Using the spin of an open shell in a 2-RDM bound: 5 electrons in 6 orbitals of H₂B···H···C≡CH with H1 1.28 Å from B and 1.45 Å from C5

The reacting complex H₂B···H···C≡CH, with H1 1.28 Å from B and 1.45 Å from C5, in a straight line. Bond lengths in Å: C5–C6 1.19. We keep 5 electrons in 6 localized ROHF/6-31G* orbitals of the doublet, and freeze the other 16. Filled in the mean field: 1 = σ(B–H1–C5), 2 = π(C5–C6). Half filled: 3 = sp(B) − sp(C5). Empty: 4 = p(B), 5 = π*(C5–C6), 6 = σ*(H1–B).

H = Σ h_pq E_pq + ½ Σ (pq|rs)(E_pq E_rs − δ_qr E_ps), where E_pq = a_p†a_q + b_p†b_q, and a and b annihilate up and down electrons. Our bounds are for this finite model, defined by these rounded integrals, with h_pq = h_qp, (pq|rs) = (qp|rs) = (rs|pq) and all others zero. Repulsion integrals under 3 were replaced by their mean field. All energies are in millihartree.
h11 = −2180, h22 = −1750, h33 = −1861, h44 = −1164, h55 = −1438, h66 = −1156, h13 = 195, h16 = −146, h24 = 14, h25 = −231, h36 = −208, h45 = −15
(11|11) = 559, (11|22) = 277, (11|33) = 466, (11|44) = 336, (11|55) = 300, (11|66) = 555, (22|22) = 483, (22|33) = 339, (22|44) = 156, (22|55) = 486, (22|66) = 247, (33|33) = 478, (33|44) = 304, (33|55) = 368, (33|66) = 443, (44|44) = 481, (44|55) = 161, (44|66) = 384, (55|55) = 517, (55|66) = 265, (66|66) = 607
(12|12) = 8, (13|13) = 132, (14|14) = 17, (15|15) = 15, (16|16) = 116, (23|23) = 17, (25|25) = 134, (26|26) = 3, (34|34) = 16, (35|35) = 32, (36|36) = 81, (46|46) = 22, (56|56) = 7
(11|13) = 23, (11|16) = 100, (11|24) = 3, (11|25) = 79, (11|36) = 37, (22|13) = −91, (22|16) = −4, (22|24) = −14, (22|36) = 78, (33|13) = −47, (33|16) = 10, (33|24) = −3, (33|25) = 92, (33|36) = 56, (33|45) = −5, (44|13) = 94, (44|16) = −25, (44|24) = 10, (44|25) = 27, (44|36) = −79, (44|45) = −4, (55|13) = −105, (55|16) = −5, (55|24) = −14, (55|36) = 89, (66|13) = 63, (66|16) = 114, (66|24) = 5, (66|25) = 67, (66|36) = 10, (66|45) = −3
(12|14) = 3, (12|15) = 10, (12|23) = −11, (12|26) = −5, (12|34) = 3, (12|35) = −14, (12|56) = −6, (13|16) = 15, (13|24) = 7, (13|25) = −37, (13|36) = −79, (14|15) = 3, (14|34) = 16, (14|46) = −17, (15|23) = −13, (15|26) = −6, (15|35) = −21, (15|56) = −8, (16|36) = 33, (23|26) = 7, (23|35) = 19, (23|56) = 9, (24|36) = −6, (25|36) = 32, (25|45) = −6, (26|35) = 9, (26|56) = 5, (34|46) = −17, (35|56) = 14

How cheaply can we narrow the window on the energy E of the lowest doublet, and how much comes from its spin alone? The variational 2-RDM (two-electron reduced density matrix) lower bound, or bootstrap, is a semidefinite program. Its unknowns are the one- and two-body moments (expectation values), and it minimizes ⟨H⟩ under conditions that the true state meets. The moments that it finds, the minimizer, need not be those of any state. They can be taken real, and averaged over spin rotations and the changes of orbitals' signs that leave H unchanged. For an open shell, averaging over rotations makes the program smaller but the bound weaker. We start with the sum rules ⟨N⟩ = 5, ⟨E_pq N⟩ = 5⟨E_pq⟩ and ⟨S²⟩ = ¾, and with ⟨O†O⟩ ≥ 0 for every O that removes two electrons (the P condition), adds two (Q) or moves one (G). Our plan from the start is to take the state with Sz = S in place of the average over rotations. In the first step we compare that with some cheap conditions, and then we set a target for the gap. At each later step we try further conditions, going on to larger ones, up to a limit, if none gains much. We shortlist them by their results, and from that list keep the cheapest that meets the target, or else the cheapest that gains at least two thirds as much as the best.

For orbital 1, say, α1 = a1†a1, β1 = b1†b1, α1′ = 1 − α1, n1 = E11, m1 = 2 − n1, S1 is its spin, and z1, s1 and d1 project on zero, single and double occupation. A configuration lists the number of electrons in each orbital. The upper bound comes from a trial state, here the lowest doublet eigenvector, at −6172.045. Its main configurations, with their weights rounded down, are 221000 94.8%, 201020 2.6%, 121001 0.84%, 211010 0.70%, 021002 0.38%, 112010 0.19%. Numbers are computed in floating point unless they are called proved. Proved bounds are rounded outwards. Unproved energies and gains can be off by 1 in their last digit, as we round them so that they add up. Working uses the printed numbers, an expectation value given without working uses the unrounded moments, and a 0 may be a small number rounded.

Step 1. P, Q and G give −6181.486, which leaves a gap of 9.441. We show a few of the moments, rounded, in units of 10⁻⁴. We mostly pick ones that differ a lot from the trial state's, or that a test below depends on.
moment | meaning | trial state | minimizer
d6 | σ*(H1–B) doubly occupied | 44 | 98
s3 | orbital 3 singly occupied | 9958 | 9831
z1 | σ(B–H1–C5) empty | 44 | 119
S1·S3 | spin correlation of σ(B–H1–C5) and orbital 3 | −42 | −79
S2·S3 | spin correlation of π(C5–C6) and orbital 3 | −40 | 63
E52² | a pair from π(C5–C6) to π*(C5–C6) | −3221 | −3435
E61² | a pair from σ(B–H1–C5) to σ*(H1–B) | −1250 | −1575
Against the trial state, the minimizer changes the terms of H that move no electrons by +11.72. Among the others, it saves most on moving a pair from σ(B–H1–C5) to σ*(H1–B) (−3.77), then a pair from π(C5–C6) to π*(C5–C6) (−2.88), then an electron from σ(B–H1–C5) to σ*(H1–B) (−2.46).

In this step we search separately for inequalities that involve the total spin, and reserve up to two numbered tests for them, even if other kinds of test promise more. To find the other numbered tests, we scan thousands of simple inequalities and equations at the minimizer, and pick a few that it breaks, favouring short ones with a large estimated gain.

(1) Let T = S1 + S6, the spin of σ(B–H1–C5) and σ*(H1–B), and R = S − T. They must couple to spin ½, so T·S = ½(S² + T² − R²) is 0 if T² = 0, and otherwise has these ranges: T² = ¾, −¼ to ¾; T² = 2, −½ to 1. So T² + 3 T·S ≥ 0.
⟨T²⟩ = ⟨¾ s1 + ¾ s6 + 2 S1·S6⟩ = ¾(7) + ¾(23) + 2(1) = 24.5
⟨T·R⟩ = ⟨S1·S2 + S1·S3 + S1·S4 + S1·S5 + S2·S6 + S3·S6 + S4·S6 + S5·S6⟩ = −20 + (−79) + 2 + 2 + 22 + (−72) + 1 + (−1) = −145
With T·S = T² + T·R, ⟨T² + 3 T·S⟩ = ⟨4 T² + 3 T·R⟩ = 4(24.5) + 3(−145) = −337, which is impossible. The trial state gives 541. Mixing in 337/878 ≈ 38% of the trial state would repair it, so alone it can close at most that much of the gap.

(2) While σ(B–H1–C5) holds one electron, the other orbitals have spin 0 or 1, to make ½ in all. Then S1·S = ½(S² + S1² − (S − S1)²) is ¾ or −¼. So S1·S ≥ −¼ s1.
⟨S1·S⟩ = ⟨¾ s1 + S1·S2 + S1·S3 + S1·S4 + S1·S5 + S1·S6⟩ = ¾(7) + (−20) + (−79) + 2 + 2 + 1 ≈ −89
⟨¼ s1 + S1·S⟩ = ¼(7) + (−89) ≈ −87, which is impossible. The trial state gives 92. So alone it can close at most 87/179 ≈ 49% of the gap.

(3) X = β1′ + α3 + α6 − α1′ − β6 takes integer values, so X(X − 1) ≥ 0.
⟨½X(X − 1)⟩ = ⟨α1′ + β6 − α1′β1′ − α1′α3 + β1′α3 − α1′α6 + β1′α6 + α1′β6 − β1′β6 + α3α6 − α3β6 − α6β6⟩ = 123 + 110 − 119 − 89 + 36 − 106 + 106 + 106 − 106 + 24 − 72 − 98 = −85, which is impossible. The trial state gives 82.

Erdahl's T1 condition is ⟨O†O + OO†⟩ ≥ 0 for any sum O of products of three annihilators. The three-body terms cancel. T2 is like T1, but for products of a creator followed by two annihilators. Braces limit O to some orbitals. Three sets in braces give the orbitals for each of O's three factors. Doublet or quartet limits O to that spin. We can ask that a few orbitals have a positive reduced density matrix, with only the electron numbers and spins that the other orbitals can complete. Its higher moments are new unknowns, shared with any other condition on those orbitals.
A condition's cost is its number of Lagrange multipliers: one for an equation or inequality, and r(r + 1)/2 for each spin block with r rows, which makes 2034 for P, Q and G. Its least eigenvalue is that of its matrix at the current minimizer, in the moments' units, with a row for each distinct product of operators. Its gain is the rise in the bound when we add it and solve again. A density matrix has a row for each allowed state. Higher moments are chosen to make the least eigenvalue as large as possible, even where kept conditions share them.
Instead of averaging over rotations, we can take the member |ψ⟩ of the multiplet with Sz = S. Its up and down moments are then separate unknowns, the sum rules say that N↑ − 3, N↓ − 2 and S₊ = Σ a_p†b_p annihilate it, and each block has one change in Sz instead of one spin.
To search for good orbitals for a type of condition, we estimate the gains of many choices, solve with up to three of the most promising, and list the best. Other candidates may just take the orbitals of a numbered test. In all we solve with 11 conditions, and list 10.
condition | cost | least eigenvalue | gain
(1) alone | 1 | – | 0.300
(2) alone | 1 | – | 0.344
(2) for every choice of orbitals | 6 | – | 0.368
(1) for every choice of orbitals | 15 | – | 0.300
(3) for every choice of orbitals | 60 | – | 0.626
quartet T1 | 210 | −59 | 1.908
density matrices of {1,2,3}, {1,3,6} and {2,3,5} | 312 | −13 | 3.725
T2 on {2,5}†{3,5,6}{1,2,3,6} | 991 | −159 | 2.993
quartet T2 on {1,2,3,5,6} | 1275 | −92 | 4.055
P, Q and G for Sz = S | 5772 | – | 6.587
Taking Sz = S gains most in this table, but we put a low cap on the others' cost. Adding all of T1 instead would gain 6.393 at a cost of 2695. As planned, we take Sz = S from now on, and the gap falls to 2.854. We set a target of 0.3.

Step 2.
moment | meaning | trial state | minimizer
n4 | electrons in p(B) | 16 | 71
m2n5 | holes in π(C5–C6) times electrons in π*(C5–C6) | 1179 | 1226
α3 − β3 | spin density of orbital 3 | 9746 | 9682
α4 − β4 | spin density of p(B) | 1 | 47
E61² | a pair from σ(B–H1–C5) to σ*(H1–B) | −1250 | −1400

(4) This tests the amplitude for moving two electrons from orbital 3 to π(C5–C6) and π*(C5–C6) with the T2 operators u = b3†a2a5 and v = b5†a3a5, writing (u,v) for ⟨u†v + vu†⟩.
(u,u) = ⟨α2β3′α5 + α2′β3α5′⟩ = ⟨α5 + α2′β3 − α2′α5 − β3α5⟩ = 354 + 26 − 312 − 86 = −18, which is already impossible
(v,v) = ⟨α3α5β5′ + α3′α5′β5⟩ = ⟨β5 + α3α5 − α3β5 − α5β5⟩ = 302 + 267 − 242 − 286 = 41
(u,v) = ⟨−a2†b5†b3a3⟩ = 21
For O = 3u − v, (O,O) = 9(−18) + 41 − 6(21) = −247, which is impossible. The trial state gives 55.

(5) X = α2′ + β2′ − α5 takes integer values, so X(X − 1) ≥ 0.
⟨½X(X − 1)⟩ = ⟨α5 + α2′β2′ − α2′α5 − β2′α5⟩ = 354 + 277 − 312 − 334 = −15, which is impossible. The trial state gives 3.2.

(6) In a doublet, the spins of p(B) and σ*(H1–B) are correlated equally along every axis, since S4·S6 − 3 S4z S6z has spin 2, which can't couple ½ to ½.
⟨S4·S6 − 3 S4z S6z⟩ = ⟨−½ α4α6 + ½ β4α6 + ½ α4β6 − a4†b6†b4a6 − ½ β4β6⟩ = −½(12) + ½(1) + ½(4) − 0 − ½(5) = −6, which is impossible.

T2′ extends T2 by letting each of its two squares add its own single annihilators, on any of the same orbitals, to O. Spin-resolved P, Q and G count only the part of O|ψ⟩ whose spin equals its Sz = M ≥ 0. With O′ = [S₊, O] and O″ = [S₊, O′], its squared norm is ⟨O†O⟩ − ⟨O′†O′⟩/(2M + 2) + ⟨O″†O″⟩/(2(2M + 2)(2M + 3)). The quadrupole sum rules say that all two-body operators of spin 2 have zero expectation in a doublet.
We solve with 15 conditions, and list 12. From a long list like this one we also drop some at random, but never the best of all.
condition | cost | least eigenvalue | gain
density matrix of {2,5} | 26 | – | 0.128
(5) for every choice of orbitals | 30 | – | 0.102
quadrupole sum rules | 120 | – | 0.286
(4) for every choice of orbitals | 120 | – | 0.100
density matrix of {1,3,6} | 218 | – | 0.823
density matrix of {2,3,5} | 218 | – | 0.302
T2′ on {3,5}†{5}{2,3} | 362 | −25 | 0.102
spin-resolved Q | 786 | −17 | 0.096
spin-resolved P | 786 | −12 | 0.081
density matrices of {1,3,5}, {1,3,6}, {2,3,5} and {2,4,5} | 872 | – | 1.253
T1 on {2,5}{1,2,3}{1,2,6} | 1212 | −31 | 1.088
spin-resolved G | 3294 | −37 | 0.821
We keep the density matrices of {1,3,5}, {1,3,6}, {2,3,5} and {2,4,5}, and the gap falls to 1.601.

Step 3. The unit is now 10⁻⁵.
moment | meaning | trial state | minimizer
m1m2 | holes in σ(B–H1–C5) times holes in π(C5–C6) | 372 | 1287
m1n5 | holes in σ(B–H1–C5) times electrons in π*(C5–C6) | 416 | 1202
α3 − β3 | spin density of orbital 3 | 97458 | 97265
α4 − β4 | spin density of p(B) | 8 | 147
E61² | a pair from σ(B–H1–C5) to σ*(H1–B) | −12496 | −13051

(7) In a doublet, the spins of σ(B–H1–C5) and σ*(H1–B) are correlated equally along every axis, since 3 S1z S6z − S1·S6 has spin 2, which can't couple ½ to ½.
⟨3 S1z S6z − S1·S6⟩ = ⟨−½ α1′α6 + ½ β1′α6 + ½ α1′β6 + a1†b6†b1a6 − ½ β1′β6⟩ = −½(628) + ½(1108) + ½(446) + (−155) − ½(646) = −15, which is impossible.

The Brillouin conditions are ⟨[H, E_pq]⟩ = 0, which holds in any eigenstate.
We solve with 14 conditions, and list 10.
condition | cost | least eigenvalue | gain
Brillouin conditions | 15 | – | 0.000
quadrupole sum rules | 120 | – | 0.132
density matrix of {1,2,6} | 218 | – | 0.085
T1 on {1,2,3,5} | 620 | −132 | 0.332
density matrices of {1,2,5}, {1,2,6} and {3,4,6} | 654 | – | 0.180
spin-resolved P | 786 | −120 | 0.066
spin-resolved Q | 786 | −109 | 0.044
T2 on {1,3,6}†{2,5}{2,4,5} | 1212 | −162 | 0.227
T1 on {2,5}{1,2,3}{1,3,6} | 1280 | −149 | 0.431
spin-resolved G | 3294 | −164 | 0.334
We keep T1 on {1,2,3,5}, and the gap falls to 1.269.

Step 4.
moment | meaning | trial state | minimizer
m1m2 | holes in σ(B–H1–C5) times holes in π(C5–C6) | 372 | 1252
m2n6 | holes in π(C5–C6) times electrons in σ*(H1–B) | 212 | 952
α3 − β3 | spin density of orbital 3 | 97458 | 97249
α4 − β4 | spin density of p(B) | 8 | 126
E52E63 | electrons from π(C5–C6) to π*(C5–C6) and from orbital 3 to σ*(H1–B) | −2889 | −3544
Against the trial state, the minimizer changes the terms of H that move no electrons by +2.42. Among the others, it saves most on moving two electrons from π(C5–C6) and orbital 3 to π*(C5–C6) and σ*(H1–B) (−0.51), then a pair from σ(B–H1–C5) to σ*(H1–B) (−0.51), then an electron from σ(B–H1–C5) to orbital 3 (−0.40).

(8) In a doublet, the spins of orbital 3 and σ*(H1–B) are correlated equally along every axis, since 3 S3z S6z − S3·S6 has spin 2, which can't couple ½ to ½.
⟨3 S3z S6z − S3·S6⟩ = ⟨½ α3α6 − ½ β3α6 − ½ α3β6 + a3†b6†b3a6 + ½ β3β6⟩ = ½(572) − ½(633) − ½(585) + 307 + ½(16) = −8, which is impossible.

We solve with 17 conditions, and list 11.
condition | cost | least eigenvalue | gain
T1 on {1,2,3} | 92 | 17 | 0.000
quadrupole sum rules | 120 | – | 0.154
density matrix of {3,4,6} | 218 | – | 0.088
T2 on {1,3,6}†{2,5}{2,5} | 252 | −82 | 0.050
T2′ on {1,3,6}†{2,5}{2,5} | 662 | −82 | 0.052
spin-resolved P | 786 | −96 | 0.064
spin-resolved Q | 786 | −66 | 0.024
density matrices of {1,2,5}, {1,2,6}, {1,4,6} and {3,4,6} | 872 | – | 0.160
T1 on {1,2,3,5,6} | 2660 | −179 | 0.475
T2 on {1,2,3,5,6}†{1,2}{2,5} | 2790 | −79 | 0.067
spin-resolved G | 3294 | −178 | 0.314
We keep T1 on {1,2,3,5,6}, and the gap falls to 0.794.

Step 5. The unit is now 10⁻⁴.
moment | meaning | trial state | minimizer
n4 | electrons in p(B) | 16 | 39
n4n6 | electrons in p(B) times electrons in σ*(H1–B) | 1 | 14
α3 − β3 | spin density of orbital 3 | 9746 | 9726
α4 − β4 | spin density of p(B) | 1 | 12
E52E63 | electrons from π(C5–C6) to π*(C5–C6) and from orbital 3 to σ*(H1–B) | −289 | −346

(9) This tests the amplitude for moving a pair from p(B) to σ*(H1–B) with the T2 operators u = b4†b3b6, v = b4†b1b6, w = a6†b3a4 and x = a6†a4b6.
(u,u) = ⟨β3β4′β6 + β3′β4β6′⟩ = ⟨β4 − β3β4 + β3β6 − β4β6⟩ = 3
(v,v) = ⟨β1β4′β6 + β1′β4β6′⟩ = ⟨β6 + β1′β4 − β1′β6 − β4β6⟩ = 11
(w,w) = ⟨β3α4α6′ + β3′α4′α6⟩ = ⟨α6 + β3α4 − β3α6 − α4α6⟩ = 73
(x,x) = ⟨α4α6′β6 + α4′α6β6′⟩ = ⟨α6 − α4α6 + α4β6 − α6β6⟩ = 80
(u,v) = ⟨−b3†b1β4 + b3†b1β6⟩ = 0
(u,w) = ⟨a6†b6†b4a4⟩ = 17
(u,x) = ⟨a4†b4†b3a6⟩ = −16
(v,w) = 0
(v,x) = ⟨a4†b4†b1a6⟩ = 12
(w,x) = ⟨−b6†b3α4 + b6†b3α6⟩ = −11
For O = 5u − v − w + x, (O,O) = 25(3) + 11 + 73 + 80 − 10(0) − 10(17) + 10(−16) + 2(0) − 2(12) − 2(−11) = −93, which is impossible. The trial state gives 66. So alone it can close at most 93/159 ≈ 58% of the gap.

We solve with 21 conditions, and list 12.
condition | cost | least eigenvalue | gain
(9) alone | 1 | – | 0.021
Brillouin conditions | 15 | – | 0.007
quadrupole sum rules | 120 | – | 0.138
spin-resolved P | 786 | −10 | 0.038
spin-resolved Q | 786 | −3.7 | 0.014
T2′ on {1,4,6}†{3}{3,4,6} | 912 | −1.6 | 0.005
T2 on {4,6}†{4,6}{1,3,4} | 1166 | −3.4 | 0.024
T1 on {1,3,4,5,6} | 2660 | −4.5 | 0.080
spin-resolved G | 3294 | −13 | 0.170
T2 on {3,4,5,6}†{2,3}{4,5,6} | 5856 | −4.3 | 0.017
all of T1 | 8610 | −10 | 0.320
T2′ on {1,2,3,4,5,6}†{2,3,5}{3,4,5} | 18888 | −8.5 | 0.117
We keep all of T1, and the gap falls to 0.474.

Step 6. The unit is now 10⁻⁵.
moment | meaning | trial state | minimizer
n4 | electrons in p(B) | 156 | 290
m2n4 | holes in π(C5–C6) times electrons in p(B) | 58 | 276
α2 − β2 | spin density of π(C5–C6) | 390 | 478
α3 − β3 | spin density of orbital 3 | 97458 | 97300
E31 | an electron from σ(B–H1–C5) to orbital 3 | 418 | 347

(10) In a doublet, the spins of σ(B–H1–C5) and orbital 3 are correlated equally along every axis, since 3 S1z S3z − S1·S3 has spin 2, which can't couple ½ to ½.
⟨3 S1z S3z − S1·S3⟩ = ⟨−½ α1′α3 + ½ β1′α3 + ½ α1′β3 + a1†b3†b1a3 − ½ β1′β3⟩ = −½(649) + ½(762) + ½(99) + 283 − ½(818) = −20, which is impossible.

We solve with 10 conditions, and list 9.
condition | cost | least eigenvalue | gain
Brillouin conditions | 15 | – | 0.000
quadrupole sum rules | 120 | – | 0.128
density matrices of all pairs | 390 | – | 0.000
spin-resolved Q | 786 | −7.8 | 0.000
spin-resolved P | 786 | −55 | 0.025
T1 on {1,2,3,4,5} | 2660 | 0.64 | 0.000
spin-resolved G | 3294 | −38 | 0.080
T2′ on {1,2,3,4,6}†{1,3,4,6}{1,3,4,6} | 15450 | −32 | 0.043
T2 on {1,3,4,5,6}†{1,3,6}{1,2,3,4,5,6} | 41880 | −36 | 0.162
We keep the quadrupole sum rules, and the gap falls to 0.346.

We stop here, at our limit of six steps.

The bound falls short of the target. All three spin-resolved conditions and the quadrupole sum rules, in place of our additions, would leave 1.685. Leaving out each addition in turn would lose 0.104, 0.000, 0.000, 0.310 and 0.128. For comparison, P, Q and G for Sz = S would leave 0.612 with all of T1 at a cost of 8610, or 0.019 with all of T2′ at a cost of 109632.

For the conditions that we kept, the Lagrange multipliers write H as a constant plus terms with nonnegative expectation values (a sum-of-squares certificate, too long to print). Rounding them and the trial state, checking in exact arithmetic and rounding the result outwards proves −6172.392 ≤ E ≤ −6172.045.
Evaluating the certificate in the trial state shows where the remaining gap is, rounded so as to add up: 0.030 in P, 0.131 in G, 0.026 in the density matrices of {1,3,5}, {1,3,6}, {2,3,5} and {2,4,5} and 0.159 in all of T1. The other conditions have under 0.001 each.